Relaxation rate of a kinetically constrained spin chain

In equilibrium the sites of an infinite chain independently hold 0 or 1, with probabilities 1/2 and 1/2. Site i is redrawn at rate 1 in the surroundings 0·11, 1·00, 1·11 (the dot is site i), and is frozen otherwise. Bound the generator's gap Δ.

All bounds are rounded outwards (lower ones down, upper ones up). The percentage width comes from the printed bounds.

Minus the generator is H = Σhᵢ, where hᵢ = g(1 − average over site i), and the rate g depends on the context, which is written with a dot for that site. A site with 11 on its right is always mobile, so that string can spread to free any site, and only constants are invariant.

On 2 free sites (in parentheses) between fixed ones, the nonzero blocks of H are
0(00,01,10,11)11 (and 1 more with this spectrum): [[1,−1,0,0], [−1,2,0,−1], [0,0,1,−1], [0,−1,−1,2]]/2, characteristic polynomial x(x − 1)(2x² − 4x + 1), eigenvalues 0, (2 − √2)/2, 1, (2 + √2)/2
0(01,11)10 (and 3 more with this spectrum): [[1,−1], [−1,1]]/2, eigenvalues 0, 1
1(00,10,11)00: [[1,−1,0], [−1,2,−1], [0,−1,1]]/2, eigenvalues 0, 1/2, 3/2

On 3 free sites, the slowest blocks of H are
0(000,001,010,011,100,101,110,111)11: [[1,−1,0,0,0,0,0,0], [−1,2,0,−1,0,0,0,0], [0,0,1,−1,0,0,0,0], [0,−1,−1,3,0,0,0,−1], [0,0,0,0,1,−1,0,0], [0,0,0,0,−1,2,0,−1], [0,0,0,0,0,0,1,−1], [0,0,0,−1,0,−1,−1,3]]/2, characteristic polynomial x(x − 1)(2x² − 4x + 1)(8x⁴ − 32x³ + 36x² − 12x + 1), eigenvalues 0, 0.125, (2 − √2)/2, 0.364, 1, …
0(010,011,100,110,111)00: [[1,−1,0,0,0], [−1,2,0,0,−1], [0,0,1,−1,0], [0,0,−1,2,−1], [0,−1,0,−1,2]]/2, characteristic polynomial x(4x² − 6x + 1)(4x² − 10x + 5), eigenvalues 0, (3 − √5)/4, (5 − √5)/4, (3 + √5)/4, (5 + √5)/4
1(000,010,011,100,110,111)00: [[1,0,0,−1,0,0], [0,1,−1,0,0,0], [0,−1,2,0,0,−1], [−1,0,0,2,−1,0], [0,0,0,−1,2,−1], [0,0,−1,0,−1,2]]/2, characteristic polynomial x(2x − 1)(x − 1)(2x − 3)(4x² − 8x + 1), eigenvalues 0, (2 − √3)/2, 1/2, 1, 3/2, …

Upper bounds. A test function Σₓe^(ikx)uₓ gives Δ ≤ f/S, its Dirichlet form over its variance, per site. Below, [w] is 1 where the string w occurs and 0 elsewhere. For u = [000000] at k = 0, f sums probability × rate × |change|² over one direction of each move that contributes: 00000(1→0)11 1/256 × 1/2 × 1; 1(1→0)00000 1/128 × 1/2 × 1. S is the Fourier sum of the covariances at all distances. The best few distinct bounds from each length of string, with k the best multiple of π/2 or π/3 for each u:
u | mean | covariance at distance 0, 1, … | k | S | f | Δ ≤
[0] | 1/2 | 1/4 | 0 | 1/4 | 3/32 | 3/8
[00] | 1/4 | 3/16, 1/16 | 0 | 5/16 | 1/16 | 1/5
[01] | 1/4 | 3/16, −1/16 | 0 | 1/16 | 1/32 | 1/2
[000] | 1/8 | 7/64, 3/64, 1/64 | 0 | 15/64 | 3/64 | 1/5
[010] | 1/8 | 7/64, −1/64, 1/64 | π | 11/64 | 1/32 | 2/11
[1010] | 1/16 | 15/256, −1/256, 3/256, −1/256 | π | 25/256 | 1/64 | 4/25
[00000] | 1/32 | 31/1024, 15/1024, 7/1024, 3/1024, … | 0 | 83/1024 | 3/256 | 12/83
[000000] | 1/64 | 63/4096, 31/4096, 15/4096, 7/4096, … | 0 | 177/4096 | 3/512 | 8/59
Optimizing u on 2, 3, 7, 9 sites (2, 4, 64, 256 parameters, 0.3 s) gives Δ ≤ 0.180, 0.126, 0.0645, 0.0556 at k = 0.

Lower bounds. Let εₘ be the least nonzero level of m consecutive terms with the worst fixed boundary. Terms more than 2 apart commute, so their products are ≥ 0, and ‖h‖ ≤ 1. Squaring the block and adding its translates, as Knabe did, then gives Δ ≥ (mεₘ − 2²)/(m − 2), which no length below makes positive. More flexibly, a semidefinite program makes Σᵢⱼhᵢhⱼ/(m − |i − j|) − γΣhᵢ/m + Y⊗1 − 1⊗Y ≥ 0 on the block, where Y acts on the excited states of m − 1 terms, within each class of strings that they connect. Over all translates Y cancels and only distant products are missing, so H² ≥ γH and Δ ≥ γ.
m | largest matrix | εₘ ≥ | that boundary | unknowns in Y | γ | seconds
3 | 8 | 0.1254 | 0…11 | 19 | fails (≈ −0.57) | 0.03
4 | 16 | 0.0701 | 0…11 | 100 | fails (≈ −0.23) | 0.06
5 | 32 | 0.0513 | 0…11 | 462 | fails (≈ −0.057) | 0.2
6 | 64 | 0.0407 | 0…11 | 1989 | fails (≈ −0.013) | 3
7 | 128 | 0.0340 | 0…11 | 8268 | 0.00161 | 120
8 | 256 | 0.0295 | 0…11 | – | not run | 0.2

What mattered at m = 7. Each version of that inequality is limited by a worst block state (uncertified), whose products at distance 0, 1, … add up to about the best γ, in units of its energy. With Y = 0 it has 19, 13, 26, 8, 21, 5, 8% of its energy on successive terms, whereas Y forces equal shares.
version | % of its energy in the leading contexts | products by distance | γ
Y = 0 | 0·11: 48, 1·11: 39, 1·00: 13 | 1.000, −0.345, −0.968, 0.071, 0.041, 0.005, 0.002 | none
no products beyond distance 2 | 1·11: 50, 0·11: 32, 1·00: 18 | 1.000, −0.381, −0.830 | none
full | 0·11: 66, 1·11: 26, 1·00: 8 | 1.0000, −0.5410, −0.5623, 0.0752, 0.0216, 0.0062, 0.0019 | 0.00161

So 0.00161 ≤ Δ ≤ 0.0556, a width of 97% of the upper bound.